The 3dπ level of BH⁵⁺ at R = 2 bohr

An electron in ℝ³ has H = −½Δ − 5/r_A − 1/r_B in atomic units, with A and B fixed 2 apart. In ξ = (r_A+r_B)/2 and η = (r_B−r_A)/2, 3dπ has axial angular momentum m = 1, no node in ξ and one node in η. We enclose the 3dπ eigenvalue E.

Bounds are rounded outwards (lower ones down, upper ones up). Gaps and percentages come from the printed numbers, unless stated otherwise.

At R = 0 the level is the 3d state of charge 6, at −2. 2pπ and 3dπ never cross, so at large R they end at −25/8 (n = 2 on A) and −25/18 (n = 3 on A), 3dπ with parabolic numbers n₁ = 0, n₂ = 1.

With E = −(1/2)p², 2r_Ar_B(H−E) splits into
X = −∂(ξ²−1)∂ + 1/(ξ²−1) + p²(ξ²−1) − 12ξ on ξ > 1 and Y = −∂(1−η²)∂ + 1/(1−η²) + p²(1−η²) − 8η on |η| < 1.
Let α be X's lowest eigenvalue, and β Y's second. Both grow with p, and they cancel at the p of 3dπ. So any p and λ with α ≥ λ ≥ −β prove E ≥ −(1/2)p², and the reverse inequalities prove the reverse.

For a lower bound take p = 1.98 and λ = −8.7, and put ν = 12/2p = 100/33 and x = 3.96(ξ−1). Expand in Laguerre functions, f = √x e^(−x/2) Σ cₖLₖ⁽¹⁾(x), whose squared norms go as the binomials C(k+1,1). X is the diagonal 7.92(k+1) − ν(ν−1) − 12, plus D†D with D = x d/dx + x/2 − 67/33, minus 1.98/(x+7.92). D†D is a sum of squares that link neighbouring k. The last term is −1/4 plus more squares, since f²x/(x+7.92) is the minimum of (f−d)² + xd²/7.92 over a second series d with coefficients dₖ. Dropping the squares that reach k ≥ 2 can only lower X + 8.7. It leaves a diagonal tail ≥ 14.0 and this form, exact in the proof and rounded here:
−1.782c₀² + 12.28c₁² + (1.530c₀ + 2c₁)² + 0.25(c₀ − d₀)² + 0.5(c₁ − d₁)² + 0.06313(d₀ − d₁)².
Gaussian elimination, here and below on the exact form, gives the pivots 0.313 (d₀), 0.610 (c₀), 0.546 (d₁), 1.30 (c₁). Each negative one counts an eigenvalue under λ, and with no negative pivot, α ≥ −8.7.

On series Σ (2l+1)uₗPₗ⁽¹⁾(η) of associated Legendre functions, Y − 8.7 has the form Σ C(l+1,2)[(2l+1)(l²+l−16.7)uₗ² + 8(l+2)(uₗ−uₗ₊₁)² + 3.9204(l+2)(l+3)(uₗ−uₗ₊₂)²/(2l+3)]. Dropping the squares that reach l ≥ 6 leaves a tail ≥ 25.3 and this symmetric 5×5 band matrix:
l | diagonal | to l+1 | to l+2 | pivot
1 | −10.69 | −24 | −9.409 | −10.7
2 | −6.897 | −96 | −33.60 | 47.0
3 | 226.4 | −240 | −78.41 | 115
4 | 1051 | −480 | – | 280
5 | 2753 | – | – | 1048
With one negative pivot, β ≥ 8.7 and E ≥ −(1/2)(1.98)² ≥ −1.961.

For an upper bound keep every square, but set the coefficients with k ≥ 2 or l ≥ 6 to zero, which can only raise α and β. At p = 1.95, λ = −8.8 and ν = 40/13, X + 8.8 gives
−2.041c₀² + 11.52c₁² + (1.577c₀ + 2c₁)² + 2(0.5769c₁)² + 0.25(c₀ − d₀)² + 0.5(c₁ − d₁)² + 0.06410(d₀ − d₁)² + 0.1923d₁²,
which is about −0.58 at (d₀, c₀, d₁, c₁) = (3, 4, 0, −1), so α < −8.8. Y − 8.8 gives Σ C(l+1,2)[(2l+1)(l²+l−16.8)uₗ² + 8(l+2)(uₗ−uₗ₊₁)² + 3.8025(l+2)(l+3)(uₗ−uₗ₊₂)²/(2l+3)]:
l | diagonal | to l+1 | to l+2 | pivot
1 | −11.27 | −24 | −9.126 | −11.3
2 | −9.407 | −96 | −32.59 | 41.7
3 | 219.6 | −240 | −76.05 | 86.3
4 | 1186 | −480 | – | 118
5 | 3820 | – | – | −929
With 2 negative pivots, β < 8.8 and E < −1.901.

Keeping N Laguerre and L Legendre terms, and tuning p, gives these bounds on E. The spreads are the distances between the two bounds on α, and on β, at the true p.
N | L | α spread | β spread | lower | upper | gap/(−E) | time
0 | 0 | – | – | −7.20 | none | – | 5 ms
2 | 3 | 0.02 | 3 | −2.36 | −1.84 | 27% | 9 ms
2 | 5 | 0.02 | 0.1 | −1.941 | −1.919 | 1.1% | 7 ms
3 | 7 | 6×10⁻⁵ | 0.0002 | −1.921178 | −1.921128 | 0.0026% | 10 ms
4 | 9 | 1×10⁻⁶ | 1×10⁻⁷ | −1.92113349 | −1.92113325 | 1.2×10⁻⁵% | 9 ms
5 | 9 | 5×10⁻⁸ | 1×10⁻⁷ | −1.921133355 | −1.921133324 | 1.6×10⁻⁶% | 9 ms
The first row, with no squares, solves 4p + 6/p − 36/p² = 14.25. With long cuts but one whole group of squares omitted, the bound is −4.22 without 8(1−η) (120% too low), −2.69 without p²(1−η²) (40% too low), −2.19 without D†D (14% too low) and −1.932 without the differences of the dₖ (0.57% too low).

Uncertified, the eigenfunctions of X and Y for 3dπ have ⟨ξ⟩ = 1.728, ⟨ξ²⟩ = 3.219, ⟨η⟩ = 0.025 and ⟨η²⟩ = 0.279. So ⟨1/r_A⟩ = (1.728 + 0.025)/(3.219 − 0.279) = 0.596, ⟨1/r_B⟩ = (1.728 − 0.025)/(3.219 − 0.279) = 0.579. Their unrounded values give ⟨−½Δ⟩ = 1.64 and, by the virial theorem, dE/dR = 0.14.

Going through the united atom's n = 3 shell, cuts that reach a gap of 0.01% before rounding give:
level | ξ, η nodes | p | N | L | E
3sσ | 2, 0 | 1.8 | 5 | 7 | [−1.6512, −1.6510]
3pσ | 1, 1 | 1.9 | 4 | 8 | [−1.8026, −1.8025]
3pπ | 1, 0 | 1.8 | 4 | 6 | [−1.7047, −1.7045]
3dσ | 0, 2 | 2.2 | 3 | 8 | [−2.3987, −2.3985]
3dπ | 0, 1 | 2.0 | 3 | 7 | [−1.9212, −1.9211]
3dδ | 0, 0 | 1.9 | 3 | 6 | [−1.7768, −1.7767]
This proves 3dσ < 3dπ < 3pσ < 3dδ < 3pπ < 3sσ.